Exact dimer ground states of a spin-½ chain with two dimers per cell

Each cell n ∈ ℤ has spins aₙ, bₙ, cₙ and dₙ of length ½ (ħ = 1), in that order. With Tₙ = aₙ + bₙ and Uₙ = cₙ + dₙ,

H = D + λV, D = Σₙ [0.5 Tₙ² + 0.5 Uₙ²], V = Σₙ [bₙ·Tₙ₊₁ + dₙ·Tₙ₊₁ + 2 bₙ₊₁·Uₙ].

Singlets on these dimers have energy 0. Bracket the range −λ₋ ≤ λ ≤ λ₊ in which no state is lower.

Bounds are rounded outwards (lower ones down, upper ones up), but values after ≈ are rounded to the nearest. Percentages come from the printed bounds.

If C is a spin, or a sum of spins, outside a dimer of total spin T, and has length at most ℓ, then −r T²/2 ≤ C·T ≤ ℓ T²/2, with r = 1 for ℓ = ½ and ℓ + 1 otherwise, the triplet being the worst case. H ≥ 0 as long as each dimer's term in D pays for its terms in λV.

For λ > 0, the terms of V, grouped by dimer, obey (bₙ₋₁ + dₙ₋₁)·Tₙ ≥ −2 Tₙ²/2 and 2 bₙ₊₁·Uₙ ≥ −2 Uₙ²/2, so λ₊ ≥ 1/2.

Any state with ⟨λV⟩ < 0 wins once |λ| > ⟨D⟩/|⟨V⟩|. Trial states that gained little or nothing are left out. As a product state that repeats every two cells, couple a₁ + a₂ (spin 1) with b₁ to total spin ½, pointing up, so that, for example, ⟨a₁·b₁⟩ = −1/2, ⟨aᶻ₁⟩ = 1/3 and ⟨bᶻ₁⟩ = −1/6; couple d₁ with b₂ to a singlet, so that ⟨d₁·b₂⟩ = −3/4; likewise c₂ with d₂; point c₁ up. Per cell this has ⟨D⟩ = 7/8 and ⟨V⟩ = −11/8, so λ₊ ≤ 7/11 ≈ 0.6364. The best state of a finite run, with singlets elsewhere, gives λ₊ ≤ 0.6057 on a₁…b₂ (total spin 1), 0.5957 on c₁…b₃ (1), 0.5867 on a₁…b₃ (1) and 0.5848 on c₁…b₄ (1). Matrix-product states of bond dimension χ give λ₊ ≤ 0.7666/1.3125 ≤ 0.5841 (χ = 8) and 0.8053/1.3823 ≤ 0.5826 (χ = 16). Sharing each term among its copies in a cluster, equally or optimally, gives these lower bounds on λ₊:

best cluster tried of each length | equal shares | optimized | short of 0.5826 by | time
b₁…b₂ | 0.4999 | 0.4999 | 14% | 0.03 s
b₁…c₂ | 0.4999 | 0.4999 | 14% | 0.03 s
d₁…b₃ | 0.482 | 0.4999 | 14% | 0.04 s
c₁…b₃ | 0.509 | 0.556 | 4.6% | 0.05 s
b₁…b₃ | 0.4999 | 0.559 | 4.1% | 0.1 s
a₁…b₃ | 0.476 | 0.559 | 4.1% | 0.2 s
d₁…b₄ | 0.518 | 0.559 | 4.1% | 0.8 s
c₁…b₄ | 0.530 | 0.569 | 2.3% | 3 s

So 0.569 ≤ λ₊ ≤ 0.5826. The lower bound comes from the row c₁…b₄, and the upper from the state with χ = 16, by separate certificates that are not printed.

For λ < 0, the terms of −V, grouped by dimer, obey −(bₙ₋₁ + dₙ₋₁)·Tₙ ≥ −Tₙ²/2 and −2 bₙ₊₁·Uₙ ≥ −Uₙ²/2, so λ₋ ≥ 1.

As a product state that repeats every cell, point a₁, b₁, c₁, d₁ up. Per cell this has ⟨D⟩ = 2 and ⟨V⟩ = 2, so λ₋ ≤ 1. So λ₋ = 1 exactly.